One electron on the bare nuclei of C₃H₇OP (SMILES CO/C=C/P)

The 12 nuclei of C₃H₇OP are fixed by this idealized Z-matrix, in bohr and degrees:
C1
O2 C1 2.7
C3 O2 2.6 C1 117
C4 C3 2.55 O2 129 C1 0
P5 C4 3.5 C3 119 O2 180
H6 C1 2.05 O2 108 C3 180
H7 C1 2.05 O2 111 C3 60
H8 C1 2.05 O2 111 C3 −60
H9 C3 2.05 O2 108 C1 180
H10 C4 2.05 C3 122 O2 0
H11 P5 2.7 C4 99 C3 50
H12 P5 2.65 C4 98 C3 145
One nonrelativistic electron in ℝ³ has H = −½Δ − Σ Zᵢ/rᵢ in atomic units. We enclose the deepest levels of this ion, C₃H₇OP⁴⁷⁺.

Bounds are rounded outwards (lower ones down, upper ones up). Percentages come from the printed numbers.

Near a nucleus Z, the other 11 attract by Φ + U₁ + U₂ + …, where the multipole Uₗ has the angular mean square (Mₗrˡ)²/(2l+1), so M₁ is the field. Its 1s level should be near e = −Z²/2 − Φ. Distances are shown rounded, but all sums use them unrounded.
O2: Φ = 6/2.7 + 6/2.6 + 6/4.65 + 15/7.77 + 1/3.86 + 2×1/3.93 + 1/3.78 + 1/5.28 + 1/8.04 + 1/9.19 ≈ 9.205, so e ≈ −41.205. The fields, 0.89 from C3, 0.82 from C1, 0.28 from C4, 0.25 from P5 and 7 more, combine to M₁ = 1.47; M₂ = 0.484 and M₃ = 0.219.
P5: Φ = 6/8.94 + 8/7.77 + 6/5.24 + 6/3.5 + 1/10.9 + 2×1/8.78 + 1/5.53 + 1/4.84 + 1/2.7 + 1/2.65 ≈ 6.015, so e ≈ −118.515. The fields, 0.49 from C4, 0.22 from C3, 0.14 from H12, 0.14 from H11 and 7 more, combine to M₁ = 0.967; M₂ = 0.163 and M₃ = 0.063.

Cutting space into disjoint balls and their exterior, with Neumann conditions, lowers every level. For a nucleus alone in a ball of radius d, the slopes of hydrogen's regular s and p solutions at Zd give floors, in units of Z²: P (d = 1) has its first two levels above −0.501×225 and −0.126×225; O (d = 0.7) has its first two levels above −0.503×64 and −0.181×64; C (d = 0.7) has no level under −0.522×36; H (d = 0.6) has no level under −2.557. In P5's ball the others attract by at most Σ Z/(distance − 1) ≈ 6/7.94 + 8/6.77 + 6/4.24 + 6/2.5 + 1/9.93 + 2×1/7.78 + 1/4.53 + 1/3.84 + 1/1.7 + 1/1.65, which rounds up to 7.8. The exterior's potential is harmonic, so it is lowest on some ball's surface. For each ball, here are that attraction, the floors under its first two levels, and the floor under the potential on its surface.
ball | others | first | second | surface
C1 | 11.6 | −30.4 | – | −20.2
O2 | 11.6 | −43.8 | −23.2 | −23.1
C3 | 14.4 | −33.2 | – | −23.0
C4 | 14.1 | −32.9 | – | −22.7
P5 | 7.8 | −120.6 | −36.2 | −22.8
H10 (the worst H) | 13.8 | −16.4 | – | −15.5
So at most 2 levels lie under ρ = −36.2, set by P5's second level, and the ground energy is at least −120.6, against −1152 for the united atom. The balls tried give no ρ a full hartree above the 1s levels of C, so those aren't enclosed.

With that count, Temple's lower bound lies about σ²/(−36.2 − e) under the energy of a trial function with variance σ². A plain 1s has σ² ≈ M₁²/Z² + 9M₂²/2Z⁴ + 45M₃²/Z⁶. The factor 1 + Σ Uₗ(1/(lZ²) + r/((l+1)Z)), over l ≤ L, cancels those multipoles and gains about 9M₁²/4Z⁴ + 15M₂²/2Z⁶ + 525M₃²/8Z⁸.
O2: σ² ≈ 1.47²/64 + 0.484²/910 + 0.219²/5825 ≈ 0.034, and with every remainder bounded it is at most 0.035, costing 0.035/5.01 = 0.0070. Polarizing gains 0.0012 + 6.7×10⁻⁶ + 1.9×10⁻⁷, and leaves σ² ≤ 0.00029, 2.2×10⁻⁵, 1.1×10⁻⁵ for L = 1, 2, 3.
P5: σ² ≈ 0.967²/225 + 0.163²/11250 + 0.063²/253125 ≈ 0.0042, and with every remainder bounded it is at most 0.0042, costing 0.0042/82.3 = 5.1×10⁻⁵. Polarizing gains 4.2×10⁻⁵ + 1.7×10⁻⁸ + 1.0×10⁻¹⁰, and leaves σ² ≤ 2.6×10⁻⁶, 3.0×10⁻⁸, 1.3×10⁻⁸ for L = 1, 2, 3.

Lehmann's method treats the 2 functions together: if (H−λ)(H−ρ) is negative on the span of m of them, m levels lie between λ and ρ. Terms between sites are bounded by Cauchy–Schwarz. This and Ritz's upper bounds take 0.2 s of interval arithmetic. The table has each level's enclosure without polarization, its widths before rounding as L grows, and the best enclosure.
level | near | L=0 | widths at L=1, 2, 3 | best | width/Φ
1 | P5 | [−118.515460, −118.515408] | 3×10⁻⁸, 3×10⁻¹⁰, 1×10⁻¹⁰ | [−118.515450100, −118.515450099] | 2×10⁻⁸%
2 | O2 | [−41.2121, −41.2052] | 6×10⁻⁵, 4×10⁻⁶, 2×10⁻⁶ | [−41.206449, −41.206446] | 3×10⁻⁵%

To more digits O2's e is in [−41.2052506, −41.2052505], so level 2 lies between 0.00119 and 0.00120 below it. The balls' −120.6 was 1.8% too low.